Two strictly correlated electrons in a dot of 15 squares

In the continuous plane, the density ρ is constant on unit squares, listed with their lowest corners: A (0,0) 0.05, B (1,0) 0.05, C (2,0) 0.05, D (3,0) 0.05, E (0,1) 0.1, F (1,1) 0.1, G (2,1) 0.1, H (3,1) 0.1, J (4,1) 0.1, K (1,2) 0.15, L (2,2) 0.15, M (4,2) 0.15, P (1,3) 0.3, Q (2,3) 0.3, R (3,3) 0.25. Pairs at distance d repel with w = 1/d. V is the least mean repulsion of any plan, a joint distribution of the 2 positions with density ρ.

Bounds on V are rounded outwards (lower ones down, upper ones up). Gaps come from the printed numbers.

With ∫rρ = (5, 4.95) and ∫r²ρ ≈ 29.83, the mean d² of a pair is at most 2(29.83 − 49.5/2) ≈ 10.2, which would need a fixed centre of mass. As w is falling and convex in d², V ≥ 0.313.

A plan on cell centres becomes a continuous one, with the same distances, when all particles slide together across their cells. This one gives V ≤ 0.378:
probability | cells | d² | repulsion, rounded
0.05 | AL | 8 | 0.354
0.05 | BQ | 10 | 0.316
0.05 | CQ | 9 | 0.333
0.05 | DQ | 10 | 0.316
0.1 | EL | 5 | 0.447
0.1 | FR | 8 | 0.354
0.1 | GQ | 4 | 0.500
0.1 | HP | 8 | 0.354
0.05 | JP | 13 | 0.277
0.05 | JQ | 8 | 0.354
0.15 | KR | 5 | 0.447
0.15 | MP | 10 | 0.316

For a lower bound, take any plan and round each coordinate up or down at random, independently and without bias, to a mesh of spacing h. That adds a variance of h²/6 on average, so if w″ ≤ κ the repulsion rises by at most κh²/6 for each pair and axis, or κh²/3 in all. Lowering 1/d to (3c² − d²)/(2c³) for d < c makes κ = 2/c³. Whatever the plan, each cell's weight goes equally to its corners, giving node occupations m. So for any potential u on the nodes, the rounded plan costs at least the mesh bound, Σmu + min(repulsion − Σu), minimized over all their configurations. For h = 1 and c = 2.9, with an optimal u rounded:
y = 0, x = 0, 1, 2, 3, 4: m = 0.0125, 0.025, 0.025, 0.025, 0.0125; u = 0, 0.042, 0.07, 0.06, 0.021
y = 1, x = 0, 1, 2, 3, 4, 5: m = 0.0375, 0.075, 0.075, 0.075, 0.0625, 0.025; u = 0.042, 0.114, 0.153, 0.136, 0.097, 0.021
y = 2, x = 0, 1, 2, 3, 4, 5: m = 0.025, 0.0875, 0.125, 0.0875, 0.0875, 0.0625; u = 0.081, 0.161, 0.241, 0.22, 0.143, 0.06
y = 3, x = 1, 2, 3, 4, 5: m = 0.1125, 0.225, 0.175, 0.1, 0.0375; u = 0.178, 0.261, 0.241, 0.16, 0.077
y = 4, x = 1, 2, 3, 4: m = 0.075, 0.15, 0.1375, 0.0625; u = 0.138, 0.185, 0.168, 0.118
Rounded down, Σmu is 0.3330 and the minimum is −0.0058, with particles at (0, 2) and (3, 3).

Finer meshes, with upper bounds from sliding plans across cells of side h (the best of which stands for V in gap/V), give
h | nodes | c | mesh bound | κh²/3, rounded up | V ≥ | V ≤ | gap/V | time
1 | 26 | 2.9 | 0.327 | 0.028 | 0.299 | 0.378 | 23% | 0.02 s
1/2 | 82 | 2.7 | 0.3392 | 0.0085 | 0.3307 | 0.3535 | 6.5% | 0.03 s
1/3 | 168 | 2.6 | 0.3426 | 0.0043 | 0.3383 | 0.3505 | 3.5% | 0.07 s
1/4 | 284 | 2.5 | 0.3447 | 0.0027 | 0.3420 | 0.3494 | 2.1% | 0.1 s
1/6 | 606 | 2.4 | 0.3463 | 0.0014 | 0.3449 | 0.3485 | 1.0% | 0.6 s
1/8 | 1048 | 2.3 | 0.34715 | 0.00086 | 0.34629 | 0.34816 | 0.54% | 2 s

Averages over the finest plan (uncertified):
one electron in | its partner's position | distance
A, around (0.5, 0.5) | (2.6, 2.9) | 3.3
B, around (1.5, 0.5) | (2.6, 3.4) | 3.1
C, around (2.5, 0.5) | (2.4, 3.5) | 3.1
D, around (3.5, 0.5) | (2.2, 3.4) | 3.2
E, around (0.5, 1.5) | (3.1, 3.1) | 3.1
F, around (1.5, 1.5) | (3.2, 3.7) | 2.8
G, around (2.5, 1.5) | (2.3, 3.9) | 2.5
H, around (3.5, 1.5) | (1.6, 3.6) | 2.9
J, around (4.5, 1.5) | (1.9, 3.2) | 3.1
K, around (1.5, 2.5) | (4.1, 3.1) | 2.8
L, around (2.5, 2.5) | (2.2, 2.3) | 2.7
M, around (4.5, 2.5) | (1.6, 2.9) | 3.0
P, around (1.5, 3.5) | (3.7, 1.9) | 2.9
Q, around (2.5, 3.5) | (2.2, 0.8) | 3.0
R, around (3.5, 3.5) | (1.3, 2.0) | 2.7